Exact dimer ground states of a spin-(1, 1, ½, ½) chain with two dimers per cell

Each cell n ∈ ℤ has spins aₙ, bₙ, cₙ and dₙ of lengths 1, 1, ½ and ½ (ħ = 1), in that order. With Tₙ = aₙ + bₙ and Uₙ = cₙ + dₙ,

H = D + λV, D = Σₙ [0.5 Tₙ² + Uₙ²], V = Σₙ [dₙ·Tₙ + 2 bₙ₊₁·Uₙ].

Singlets on these dimers have energy 0. Bracket the range −λ₋ ≤ λ ≤ λ₊ in which no state is lower.

Bounds are rounded outwards (lower ones down, upper ones up), but values after ≈ are rounded to the nearest. Percentages come from the printed bounds.

If C is a spin, or a sum of spins, outside a dimer of total spin T, and has length at most ℓ, then −r T²/2 ≤ C·T ≤ ℓ T²/2, with r = 1 for ℓ = ½ and ℓ + 1 otherwise, the triplet being the worst case. H ≥ 0 as long as each dimer's term in D pays for its terms in λV.

For λ > 0, the terms of V, grouped by dimer, obey dₙ·Tₙ ≥ −Tₙ²/2 and 2 bₙ₊₁·Uₙ ≥ −4 Uₙ²/2, so λ₊ ≥ 1/2.

Any state with ⟨λV⟩ < 0 wins once |λ| > ⟨D⟩/|⟨V⟩|. Trial states that gained little or nothing are left out. As a product state that repeats every two cells, couple a₁ with d₁ to total spin ½, pointing up, so that ⟨a₁·d₁⟩ = −1, ⟨aᶻ₁⟩ = 2/3 and ⟨dᶻ₁⟩ = −1/6; couple c₁ + a₂ (spin 3/2) with b₂ to total spin ½, pointing down, so that ⟨c₁·b₂⟩ = −5/6, ⟨a₂·b₂⟩ = −5/3, ⟨cᶻ₁⟩ = −5/18, ⟨aᶻ₂⟩ = −5/9 and ⟨bᶻ₂⟩ = 1/3; couple c₂ + d₂ (spin 1) with b₃ to a singlet, so that, for example, ⟨c₂·b₃⟩ = −1. Per cell this has ⟨D⟩ = 80/27 and ⟨V⟩ = −61/18, so λ₊ ≤ 160/183 ≈ 0.8743. The best state of a finite run, with singlets elsewhere, gives λ₊ ≤ 0.8122 on c₁…b₂ (total spin 1), 0.7900 on c₁…d₂ (1), 0.7572 on c₁…b₃ (1) and 0.7528 on c₁…d₃ (1). Sharing each term among its copies in a cluster, equally or optimally, gives these lower bounds on λ₊:

best cluster tried of each length | equal shares | optimized | short of 0.7528 by | time
c₁…d₂ | 0.489 | 0.705 | 6.3% | 0.02 s
b₁…d₂ | 0.489 | 0.705 | 6.3% | 0.04 s
c₁…b₃ | 0.682 | 0.718 | 4.6% | 0.1 s
c₁…c₃ | 0.682 | 0.718 | 4.6% | 0.4 s
c₁…d₃ | 0.567 | 0.720 | 4.4% | 2 s

So 0.72 ≤ λ₊ ≤ 0.7528. The lower bound comes from the row c₁…d₃, and the upper from the finite run c₁…d₃, by separate certificates that are not printed.

For λ < 0, the terms of −V, grouped by dimer, obey −dₙ·Tₙ ≥ −(1/2) Tₙ²/2 and −2 bₙ₊₁·Uₙ ≥ −2 Uₙ²/2, so λ₋ ≥ 1.

As a product state that repeats every cell, couple c₁ + b₂ (spin 3/2) with a₂ to total spin ½, pointing up, so that ⟨c₁·a₂⟩ = −5/6, ⟨a₂·b₂⟩ = −5/3, ⟨cᶻ₁⟩ = 5/18, ⟨bᶻ₂⟩ = 5/9 and ⟨aᶻ₂⟩ = −1/3; point d₁ up. Per cell this has ⟨D⟩ = 19/9 and ⟨V⟩ = 5/3, so λ₋ ≤ 19/15 ≈ 1.2667. Finite runs give λ₋ ≤ 1.2140 on c₁…b₂ (total spin 1), 1.1855 on c₁…d₂ (1), 1.1520 on c₁…b₃ (1) and 1.1479 on c₁…d₃ (1). Matrix-product states of bond dimension χ give λ₋ ≤ 2.4137/2.1167 ≤ 1.1404 (χ = 4) and 2.3900/2.1066 ≤ 1.1346 (χ = 8). Clusters give these lower bounds on λ₋:

best cluster tried of each length | equal shares | optimized | short of 1.1346 by | time
c₁…d₂ | 0.680 | 1.121 | 1.2% | 0.03 s
b₁…d₂ | 0.680 | 1.121 | 1.2% | 0.04 s
c₁…b₃ | 1.073 | 1.124 | 0.93% | 0.1 s
c₁…c₃ | 1.073 | 1.124 | 0.93% | 0.4 s
c₁…d₃ | 0.827 | 1.1285 | 0.54% | 2 s

So 1.1285 ≤ λ₋ ≤ 1.1346. The lower bound comes from the row c₁…d₃, and the upper from the state with χ = 8, by separate certificates that are not printed.